The 4fπ level of OB¹²⁺ at R = 0.5 bohr

An electron in ℝ³ has H = −½Δ − 8/r_A − 5/r_B in atomic units, with A and B fixed 0.5 apart. In ξ = (r_A+r_B)/0.5 and η = (r_B−r_A)/0.5, 4fπ has axial angular momentum m = 1, no node in ξ and 2 nodes in η. We enclose the 4fπ eigenvalue E.

Bounds are rounded outwards (lower ones down, upper ones up). Gaps and percentages come from the printed numbers, unless stated otherwise.

At R = 0 the level is the 4f state of charge 13, at −169/32. 2pπ, 3dπ and 4fπ never cross, so at large R they end at −8 (n = 2 on A), −32/9 (n = 3 on A) and −25/8 (n = 2 on B), 4fπ with parabolic numbers n₁ = 0, n₂ = 0. The united-atom series −169/32 − (169/336)R² estimates −5.40699, without proof.

With E = −8p², 2r_Ar_B(H−E) splits into
X = −∂(ξ²−1)∂ + 1/(ξ²−1) + p²(ξ²−1) − 6.5ξ on ξ > 1 and Y = −∂(1−η²)∂ + 1/(1−η²) + p²(1−η²) − 1.5η on |η| < 1.
Let α be X's lowest eigenvalue, and β Y's third. Both grow with p, and they cancel at the p of 4fπ. So any p and λ with α ≥ λ ≥ −β prove E ≥ −8p², and the reverse inequalities prove the reverse.

For a lower bound take p = 0.825 and λ = −12.35, and put ν = 6.5/2p = 130/33 and x = 1.65(ξ−1). Expand in Laguerre functions, f = √x e^(−x/2) Σ cₖLₖ⁽¹⁾(x), whose squared norms go as the binomials C(k+1,1). X is the diagonal 3.3(k+1) − ν(ν−1) − 6.5, plus D†D with D = x d/dx + x/2 − 97/33, minus 0.825/(x+3.3). D†D is a sum of squares that link neighbouring k. The last term is −1/4 plus more squares, since f²x/(x+3.3) is the minimum of (f−d)² + xd²/3.3 over a second series d with coefficients dₖ. Dropping the squares that reach k ≥ 3 can only lower X + 12.35. It leaves a diagonal tail ≥ 7.22 and this form, exact in the proof and rounded here:
−2.679c₀² + 1.241c₁² + 11.76c₂² + (2.439c₀ + 2c₁)² + 2(1.439c₁ + 3c₂)² + 0.25(c₀ − d₀)² + 0.5(c₁ − d₁)² + 0.75(c₂ − d₂)² + 0.1515(d₀ − d₁)² + 0.4545(d₁ − d₂)².
Gaussian elimination, here and below on the exact form, gives the pivots 0.402 (d₀), 3.37 (c₀), 1.05 (d₁), 2.69 (c₁), 0.998 (d₂), 2.69 (c₂). Each negative one counts an eigenvalue under λ, and with no negative pivot, α ≥ −12.35.

On series Σ (2l+1)uₗPₗ⁽¹⁾(η) of associated Legendre functions, Y − 12.35 has the form Σ C(l+1,2)[(2l+1)(l²+l−13.85)uₗ² + 1.5(l+2)(uₗ−uₗ₊₁)² + 0.680625(l+2)(l+3)(uₗ−uₗ₊₂)²/(2l+3)]. Dropping the squares that reach l ≥ 7 leaves a tail ≥ 42.15 and this symmetric 6×6 band matrix:
l | diagonal | to l+1 | to l+2 | pivot
1 | −29.42 | −4.5 | −1.634 | −29.4
2 | −89.42 | −18 | −5.834 | −88.7
3 | 0.546 | −45 | −13.61 | 4.19
4 | 720.3 | −90 | −25.99 | 262
5 | 2926 | −157.5 | – | 2675
6 | 7868 | – | – | 7854
With 2 negative pivots, β ≥ 12.35 and E ≥ −8(0.825)² ≥ −5.445.

For an upper bound keep every square, but set the coefficients with k ≥ 3 or l ≥ 7 to zero, which can only raise α and β. At p = 0.82, λ = −12.4 and ν = 325/82, X + 12.4 gives
−2.815c₀² + 0.9295c₁² + 11.23c₂² + (2.463c₀ + 2c₁)² + 2(1.463c₁ + 3c₂)² + 3(0.4634c₂)² + 0.25(c₀ − d₀)² + 0.5(c₁ − d₁)² + 0.75(c₂ − d₂)² + 0.1524(d₀ − d₁)² + 0.4573(d₁ − d₂)² + 0.9146d₂²,
which is about −0.52 at (d₀, c₀, d₁, c₁, d₂, c₂) = (2, 4, −1, −3, 0, 1), so α < −12.4. Y − 12.4 gives Σ C(l+1,2)[(2l+1)(l²+l−13.9)uₗ² + 1.5(l+2)(uₗ−uₗ₊₁)² + 0.6724(l+2)(l+3)(uₗ−uₗ₊₂)²/(2l+3)]:
l | diagonal | to l+1 | to l+2 | pivot
1 | −29.59 | −4.5 | −1.614 | −29.6
2 | −90.24 | −18 | −5.763 | −89.6
3 | −1.738 | −45 | −13.45 | 1.87
4 | 715.4 | −90 | −25.67 | −313
5 | 2961 | −157.5 | – | 3390
6 | 8174 | – | – | 8172
With 3 negative pivots, β < 12.4 and E < −5.379.

Keeping N Laguerre and L Legendre terms, and tuning p, gives these bounds on E. The spreads are the distances between the two bounds on α, and on β, at the true p.
N | L | α spread | β spread | lower | upper | gap/(−E) | time
0 | 0 | – | – | −7.70 | none | – | 5 ms
2 | 4 | 1 | 0.3 | −5.73 | −5.14 | 11% | 8 ms
3 | 6 | 0.01 | 4×10⁻⁵ | −5.4097 | −5.4047 | 0.092% | 8 ms
4 | 6 | 0.0001 | 4×10⁻⁵ | −5.407712 | −5.407647 | 0.0012% | 9 ms
5 | 8 | 5×10⁻⁶ | 9×10⁻¹⁰ | −5.4076769 | −5.4076746 | 4.3×10⁻⁵% | 8 ms
6 | 8 | 5×10⁻⁷ | 9×10⁻¹⁰ | −5.40767605 | −5.40767584 | 3.9×10⁻⁶% | 10 ms
The first row, with no squares, solves 4p + 3.25/p − 10.5625/p² = −3.75. With long cuts but one whole group of squares omitted, the bound is −6.51 without D†D (20% too low), −6.11 without 1.5(1−η) (13% too low), −5.57 without p²(1−η²) (3.0% too low) and −5.467 without the differences of the dₖ (1.1% too low). The estimate −5.40699 was 0.013% too high.

Uncertified, the eigenfunctions of X and Y for 4fπ have ⟨ξ⟩ = 4.224, ⟨ξ²⟩ = 20.29, ⟨η⟩ = −0.025 and ⟨η²⟩ = 0.465. So ⟨1/r_A⟩ = 4(4.224 − 0.025)/(20.29 − 0.465) = 0.847, ⟨1/r_B⟩ = 4(4.224 + 0.025)/(20.29 − 0.465) = 0.857. Their unrounded values give ⟨−½Δ⟩ = 5.66 and, by the virial theorem, dE/dR = −0.50.

Stretching OB¹²⁺ in 4fπ, cuts that reach a gap of 0.01% before rounding give:
R | p | N | L | E
0.25 | 0.41 | 4 | 5 | [−5.3130, −5.3127]
0.5 | 0.82 | 4 | 6 | [−5.4078, −5.4076]
0.8 | 1.3 | 4 | 6 | [−5.5900, −5.5895]
1.2 | 2.0 | 3 | 7 | [−5.8327, −5.8323]
2 | 3.4 | 3 | 8 | [−5.8682, −5.8677]
4 | 6.3 | 3 | 11 | [−4.9785, −4.9782]
At R = 2 the level is below both its limits, so neither −169/32 nor −25/8 bounds it from below.